Three-index conditions on a few orbitals: NSS with N–S1 at 1.9 Å, (7e, 7o)

The model geometry is Cs, with these bond lengths in Å: N–S1 1.55; S1–S2 1.94. Angle: S2–S1–N 117°. From there N–S1 is set to 1.9 Å, the pieces moving rigidly. H is the Coulomb Hamiltonian of 7 electrons in the 7 natural orbitals of a ²A′ CASSCF/def2-SVP solution, with 16 inner orbitals (13 a′, 3 a″) kept full. This finite model is defined by its integrals in double precision, and its lower bounds say nothing about the continuum.

Orbitals (Cs labels; main atomic weights):
1 (a′): σ(S1–S2); S2 3p 47%, S1 3p 46%
2 (a′): σ(N–S1); N 2p 53%, S1 3p 40%
3 (a″): mixed π; N 2p 52%, S2 3p 39%
4 (a′): N 2p
5 (a″): π*(N–S1, S1–S2); N 2p 45%, S2 3p 32%
6 (a′): σ*(N–S1); N 2p 41%, S1 3p 40%
7 (a′): σ*(S1–S2); S2 3p 42%, S1 3p 37%

The determinant Φ with occupations |2221000⟩ and unpaired spins up lies at −848.9837 hartree. E is H's lowest doublet eigenvalue, in millihartree (mEh) from there, and −E will be called the correlation energy. On which orbitals must T1 and T2′ be imposed to mend the DQG lower bound?

Energy bounds are rounded outwards (lower ones down, upper ones up). The gaps and percentages that follow come from the printed numbers.

⟨H⟩ is linear in the one- and two-electron density matrices (the moments), so its minimum under conditions that every state obeys is a lower bound, here certified in interval arithmetic. The minimizing moments are called the optimum. With annihilators a, occupations n = a†a and their total N, ⟨B†B⟩ ≥ 0 for any linear combination B of monomials aa (D), a†a† (Q) or a†a (G). For aaa (T1) or a†aa (T2), the three-electron terms cancel in ⟨B†B + BB†⟩ ≥ 0. T2′ is ⟨B†B + CC†⟩ ≥ 0, where C is of type a†aa and B adds single annihilators to it. With S_z = S = 1/2, the sum rules are ⟨X(N↑ − 4)⟩ = ⟨X(N↓ − 3)⟩ = ⟨XS₊⟩ = 0 for X = 1 or a†a.

Full CI (404 ²A′ functions) gives a state Ψ with the leading weights |2221000⟩ 0.656, |2201200⟩ 0.159, |2211100⟩ 0.114, |2111110⟩ 0.017, |2021020⟩ 0.017, |2001220⟩ 0.0083 and occupations 1.977, 1.911, 1.516, 1.000, 0.484, 0.092, 0.021. Ψ proves E ≤ −169.413 and is numerically exact, so a lower bound's gap to that is its own slack. DQG gives E ≥ −180.98 in 0.4 s, a gap of 11.567 mEh, or 6.8% of the correlation energy.

Restricted to k orbitals, T1 and T2′ are matrices with one row for each operator, or C(2k,3) + 2k C(2k,2) + 2k rows. The DQG optimum, with (uncertified) occupations 1.968, 1.899, 1.546, 1.002, 0.454, 0.103, 0.028, violates them by over 10⁻⁵ on 7 of the 21 pairs, 32 of the 35 triples and 35 of the 35 quadruples of orbitals. An eigenvalue is the least value of a condition's mean square over B with coefficients of norm 1. Each line below adds the conditions on one of the most violated sets to DQG, or on all sets of a size at once, as separate matrices.
orbitals | rows | lowest eigenvalue | E ≥ | DQG gap closed
{1,4} | 32 | −0.0033 | −180.96 | 0.2%
{4,7} | 32 | −0.0026 | −180.96 | 0.2%
{2,4,6} | 116 | −0.016 | −180.14 | 7.3%
{3,5,6} | 116 | −0.0055 | −180.81 | 1.5%
{2,3,5} | 116 | −0.0044 | −180.88 | 0.9%
{2,3,5,6} | 288 | −0.019 | −178.90 | 18%
{2,4,6,7} | 288 | −0.016 | −179.67 | 11%
{2,3,4,6} | 288 | −0.016 | −179.92 | 9.2%
{2,4,5,6} | 288 | −0.016 | −180.03 | 8.2%
all pairs | 672 | – | −180.94 | 0.3%
all triples | 4060 | – | −179.58 | 12%

Now grow the best of those quadruples, 2 [σ(N–S1)], 3 [mixed π], 5 [π*(N–S1, S1–S2)] and 6 [σ*(N–S1)], by adding each time the orbital that exposes the lowest eigenvalue. The DQG optimum violates T1 on the set. Take B₁ = a₆↓a₃↑a₂↑ and B₂ = a₅↑a₃↓a₃↑ (braces are anticommutators).
rounded mean of | Ψ | DQG
{B₁†, B₁} = n₂↑n₃↑n₆↓ + (1−n₂↑)(1−n₃↑)(1−n₆↓) = 1 − n₂↑ − n₃↑ − n₆↓ + n₂↑n₃↑ + n₂↑n₆↓ + n₃↑n₆↓ | 0.0049 | 0.0038
{B₂†, B₂} = n₃↑n₃↓n₅↑ + (1−n₃↑)(1−n₃↓)(1−n₅↑) | 0.0002 | 0.0004
{B₁†, B₂} = −[n₃↑ + (1−n₃↑)]a†₂↑a†₆↓a₅↑a₃↓ = −a†₂↑a†₆↓a₅↑a₃↓ | 0.0003 | 0.0061
In the last column the cross term's size exceeds the Cauchy–Schwarz limit √(0.0038×0.0004) = 0.0012. For B = B₁ − B₂, ⟨B†B + BB†⟩ = 0.0038 + 0.0004 − 2×0.0061 = −0.0080, against 0.0045 in Ψ.
The DQG optimum violates T2′ on the set. Take B₁ = a†₂↑a₃↓a₂↓ and B₂ = a†₅↑a₆↓a₂↓.
rounded mean of | Ψ | DQG
{B₁†, B₁} = (1−n₂↑)n₂↓n₃↓ + n₂↑(1−n₂↓)(1−n₃↓) = n₂↑ − n₂↑n₂↓ − n₂↑n₃↓ + n₂↓n₃↓ | 0.005 | 0.003
{B₂†, B₂} = n₂↓(1−n₅↑)n₆↓ + (1−n₂↓)n₅↑(1−n₆↓) | 0.003 | −0.001
{B₁†, B₂} = [n₂↓ + (1−n₂↓)]a†₃↓a†₅↑a₆↓a₂↑ = a†₃↓a†₅↑a₆↓a₂↑ | 0.000 | −0.006
The last column's −0.001 for B₂ is already impossible, and the cross term makes it worse. For B = B₁ + B₂, ⟨B†B + BB†⟩ = 0.003 − 0.001 − 2×0.006 = −0.010, against 0.008 in Ψ. With 288 rows on {2,3,5,6} (0.6 s), E ≥ −178.90: 18% of the DQG gap is closed.

Adding orbital 1, 4 or 7 would expose an eigenvalue of −0.0068, −0.014 or −0.0069, so 4 [N 2p] is next. The previous optimum violates T1 on the enlarged set. Take B₁ = a₄↓a₂↓a₂↑ and B₂ = a₆↓a₄↑a₂↓.
rounded mean of | Ψ | optimum
{B₁†, B₁} = n₂↑n₂↓n₄↓ + (1−n₂↑)(1−n₂↓)(1−n₄↓) = 1 − n₂↑ − n₂↓ − n₄↓ + n₂↑n₂↓ + n₂↑n₄↓ + n₂↓n₄↓ | 0.1049 | 0.0941
{B₂†, B₂} = n₂↓n₄↑n₆↓ + (1−n₂↓)(1−n₄↑)(1−n₆↓) | 0.0108 | 0.0069
{B₁†, B₂} = −[n₂↓ + (1−n₂↓)]a†₂↑a†₄↓a₆↓a₄↑ = −a†₂↑a†₄↓a₆↓a₄↑ | 0.0280 | 0.0300
In the last column the cross term's size exceeds the Cauchy–Schwarz limit √(0.0941×0.0069) = 0.0255. For B = B₁ − 3B₂, ⟨B†B + BB†⟩ = 0.0941 + 9×0.0069 − 6×0.0300 = −0.0238, against 0.0341 in Ψ.
The previous optimum violates T2′ on the enlarged set. Take B₁ = a†₄↓a₆↓a₆↑ and B₂ = a†₄↑a₆↑a₂↑.
rounded mean of | Ψ | optimum
{B₁†, B₁} = (1−n₄↓)n₆↑n₆↓ + n₄↓(1−n₆↑)(1−n₆↓) = n₄↓ − n₄↓n₆↑ − n₄↓n₆↓ + n₆↑n₆↓ | 0.105 | 0.094
{B₂†, B₂} = n₂↑(1−n₄↑)n₆↑ + (1−n₂↑)n₄↑(1−n₆↑) | 0.010 | 0.006
{B₁†, B₂} = −[n₆↑ + (1−n₆↑)]a†₄↑a†₆↓a₄↓a₂↑ = −a†₄↑a†₆↓a₄↓a₂↑ | 0.028 | 0.030
In the last column the cross term's size exceeds the Cauchy–Schwarz limit √(0.094×0.006) = 0.024. For B = B₁ − 3B₂, ⟨B†B + BB†⟩ = 0.094 + 9×0.006 − 6×0.030 = −0.032, against 0.027 in Ψ. With 580 rows on {2,3,4,5,6} (0.9 s), E ≥ −177.75: 28% of the DQG gap is closed.

Adding orbital 1 or 7 would expose an eigenvalue of −0.011 or −0.0081, so 1 [σ(S1–S2)] is next. The previous optimum violates T1 on the enlarged set. Take B₁ = a₅↓a₄↑a₁↓, B₂ = a₅↓a₄↓a₄↑ and B₃ = a₄↓a₄↑a₃↓.
rounded mean of | Ψ | optimum
{B₁†, B₁} = n₁↓n₄↑n₅↓ + (1−n₁↓)(1−n₄↑)(1−n₅↓) = 1 − n₁↓ − n₄↑ − n₅↓ + n₁↓n₄↑ + n₁↓n₅↓ + n₄↑n₅↓ | 0.1982 | 0.1840
{B₂†, B₂} = n₄↑n₄↓n₅↓ + (1−n₄↑)(1−n₄↓)(1−n₅↓) | 0.0016 | 0.0015
{B₃†, B₃} = n₃↓n₄↑n₄↓ + (1−n₃↓)(1−n₄↑)(1−n₄↓) | 0.0019 | 0.0014
{B₁†, B₂} = −[n₄↑n₅↓ − (1−n₄↑)(1−n₅↓)]a†₁↓a₄↓ = (1 − n₄↑ − n₅↓)a†₁↓a₄↓ | −0.0017 | 0.0083
{B₁†, B₃} = [n₄↑ + (1−n₄↑)]a†₁↓a†₅↓a₄↓a₃↓ = a†₁↓a†₅↓a₄↓a₃↓ | −0.0090 | −0.0179
{B₂†, B₃} = [n₄↑n₄↓ − (1−n₄↑)(1−n₄↓)]a†₅↓a₃↓ = −(1 − n₄↑ − n₄↓)a†₅↓a₃↓ | 0.0004 | 0.0011
For B = B₁ − 4B₂ + 6B₃, the last column gives ⟨B†B + BB†⟩ = 0.1840 + 16×0.0015 + 36×0.0014 − 8×0.0083 − 12×0.0179 − 48×0.0011 = −0.0756, against 0.1786 in Ψ.
The previous optimum violates T2′ on the enlarged set. Take B₁ = a†₄↓a₅↑a₁↑ and B₂ = a†₁↓a₃↑a₁↑.
rounded mean of | Ψ | optimum
{B₁†, B₁} = n₁↑(1−n₄↓)n₅↑ + (1−n₁↑)n₄↓(1−n₅↑) = n₄↓ − n₁↑n₄↓ + n₁↑n₅↑ − n₄↓n₅↑ | 0.1971 | 0.1803
{B₂†, B₂} = n₁↑(1−n₁↓)n₃↑ + (1−n₁↑)n₁↓(1−n₃↑) | 0.0021 | 0.0008
{B₁†, B₂} = [n₁↑ + (1−n₁↑)]a†₁↓a†₅↑a₄↓a₃↑ = a†₁↓a†₅↑a₄↓a₃↑ | −0.0077 | −0.0203
In the last column the cross term's size exceeds the Cauchy–Schwarz limit √(0.1803×0.0008) = 0.0120. For B = B₁ + 6B₂, ⟨B†B + BB†⟩ = 0.1803 + 36×0.0008 − 12×0.0203 = −0.0345, against 0.1803 in Ψ. With 1,024 rows on {1,2,3,4,5,6} (1.9 s), E ≥ −175.89: 44% of the DQG gap is closed.

Orbital 7 [σ*(S1–S2)] comes last. With 1,652 rows on {1,2,3,4,5,6,7} (6.1 s), E ≥ −170.328: 92% of the DQG gap is closed, and 0.915 mEh (0.54% of the correlation energy) is left.

Leaving one orbital out loses part of the full gain, from DQG to T1 and T2′ on all orbitals:
orbital | occupation in Ψ | E ≥ | share of the full gain lost
1 [σ(S1–S2)] | 1.977 | −175.69 | 50%
2 [σ(N–S1)] | 1.911 | −178.01 | 72%
3 [mixed π] | 1.516 | −176.26 | 56%
4 [N 2p] | 1.000 | −176.01 | 53%
5 [π*(N–S1, S1–S2)] | 0.484 | −176.17 | 55%
6 [σ*(N–S1)] | 0.092 | −178.66 | 78%
7 [σ*(S1–S2)] | 0.021 | −175.89 | 52%